Enclosing the natural occupation numbers of 2-cyanonaphthalene

2-Cyanonaphthalene, C₁₁H₇N, has the SMILES N#Cc1ccc2ccccc2c1, whose order numbers its heavy atoms. It is held planar, with these (y, z) in Å: N1 (−0.68, 4.76), C2 (−0.39, 3.64), C3 (−0.02, 2.25), C4 (1.36, 1.89), C5 (1.72, 0.56), C6 (0.74, −0.47), C7 (1.08, −1.85), C8 (0.10, −2.81), C9 (−1.27, −2.45), C10 (−1.64, −1.13), C11 (−0.65, −0.10), C12 (−1.00, 1.27). Hydrogens lie on the outer bisectors, with C–H = 1.09 Å. Ĥ is the Coulomb Hamiltonian of 8 of its 12 valence π electrons (72 electrons in all are frozen) in 8 orbitals: π₃² π₄² π₅² π₆² of Hartree–Fock (RHF) in 6-31G, and the lowest 4 of the 6 virtual π combinations closest to the STO-3G space. Its rounded integrals define a finite-basis problem, not the continuum one. Energies are in mEh, with totals counted from E(RHF) = −474.908 Eh. The Fock levels are π₃ −449 (19% on N1), π₄ −405, π₅ −338, π₆ −308 (18% each on C10 and C7), π₇ 131 (22% on C12), π₈ 171 (26% on C4), π₉ 261 and π₁₀ 304 (20% on C5). Percentages are uncertified weights of orbitals on atoms and, below, of vectors in excitations i → a of the RHF determinant (only the largest are listed).

ψ is the lowest of 1764 ¹A′ states (in Cs), and n₁ ≥ … ≥ n₈ are the eigenvalues of its spin-summed one-electron density matrix. Given sharp floors L under its energy and β under the next level, bound them from the energies E and occupations of trial states φ: Ritz vectors in the Hartree–Fock determinant's Krylov spaces. Bounds are rounded outwards. Widths are taken from the printed bounds; other table entries, intermediate steps and diagnostics use unrounded values.

As an exception, sums of occupations come from their rounded bounds. The margin (±) from Weyl's inequality is rounded up.

The second ¹A′ level (37% π₅ → π₇), rounded down, is β = 190. A verified Cholesky factorization of Ĥ − β plus a rank-one term proves that only ψ lies below it (this step needs the whole matrix, and is not timed below). A converged Temple bound gives L ≈ −64.253. By Eckart, the angle between φ and ψ has sin²θ ≤ (E − L)/(β − L). Half of any orbital's occupation is a probability, sin²α, and no measurement separates two states by more than their angle, so α moves by at most θ. By min–max this holds for each n_k.

Krylov 4 lies 0.50351 above L, so θ ≤ arcsin √(0.50351/254.253) ≈ 0.04452. Its n₅ = 0.0699 has α = 0.1880, so ψ's lies between 2 sin²(0.1880 − θ) and 2 sin²(0.1880 + θ), in [0.040, 0.107]. Its n₄ = 1.9318 has α = 1.3850, so ψ's lies between 2 sin²(1.3850 − θ) and 2 sin²(1.3850 + θ), in [1.895, 1.961]. Weyl's inequality with the trace distance gives only n₅ = 0.0699 ± 0.0891, which does not even prove it positive. The last column divides by the uncertified true n₅ = 0.0753.
φ | dimension | ms to find φ | E − L | θ ≤ | true θ (uncertified) | n₄ of φ | of ψ | n₅ of φ | of ψ | width/n₅
RHF | 1 | <0.1 | 64.3 | 0.527 | 0.31 | 2 | [1.494, 2] | 0 | [0, 0.506] | 6.7
Krylov 2 | 2 | 8 | 8.96 | 0.189 | 0.12 | 1.9608 | [1.790, 2] | 0.0399 | [0, 0.211] | 2.8
Krylov 4 | 4 | 13 | 0.504 | 0.0446 | 0.029 | 1.9318 | [1.895, 1.961] | 0.0699 | [0.040, 0.107] | 0.89
Krylov 6 | 6 | 23 | 0.0417 | 0.0129 | 0.0088 | 1.9274 | [1.917, 1.937] | 0.0745 | [0.065, 0.085] | 0.27
Krylov 8 | 8 | 30 | 0.00368 | 0.00381 | 0.0027 | 1.9266 | [1.9237, 1.9295] | 0.0751 | [0.0722, 0.0781] | 0.078
Krylov 12 | 12 | 45 | 4.00×10⁻⁵ | 0.000397 | 0.00030 | 1.9264 | [1.92610, 1.92671] | 0.0753 | [0.07498, 0.07559] | 0.0081

With Krylov 12's θ ≤ 0.000397:
occupation | φ's natural orbital | in φ | α | in ψ
n₁ | 96% π₃ | 1.97637 | 1.46188 | [1.97619, 1.97654]
n₂ | 95% π₄ | 1.95748 | 1.42447 | [1.95725, 1.95772]
n₃ | 97% π₅ | 1.94686 | 1.40706 | [1.94660, 1.94712]
n₄ | 98% π₆ | 1.92640 | 1.37777 | [1.92610, 1.92671]
n₅ | 76% π₇ | 0.07529 | 0.19526 | [0.07498, 0.07559]
n₆ | 74% π₈ | 0.05452 | 0.16587 | [0.05426, 0.05479]
n₇ | 80% π₉ | 0.04062 | 0.14300 | [0.04039, 0.04085]
n₈ | 79% π₁₀ | 0.02246 | 0.10617 | [0.02229, 0.02263]

The weak occupations, from n₅ on, add up to [0.1919, 0.1939], while 8 less the others gives [0.1919, 0.1939]. Between 0.02 and 1.98, a common rule for choosing active orbitals, lie n₁ to n₈, and provably no others. Lowering L by 0.1 would widen n₅ to [0.060, 0.092], by 1 to [0.034, 0.131] and by 10 to [0, 0.291].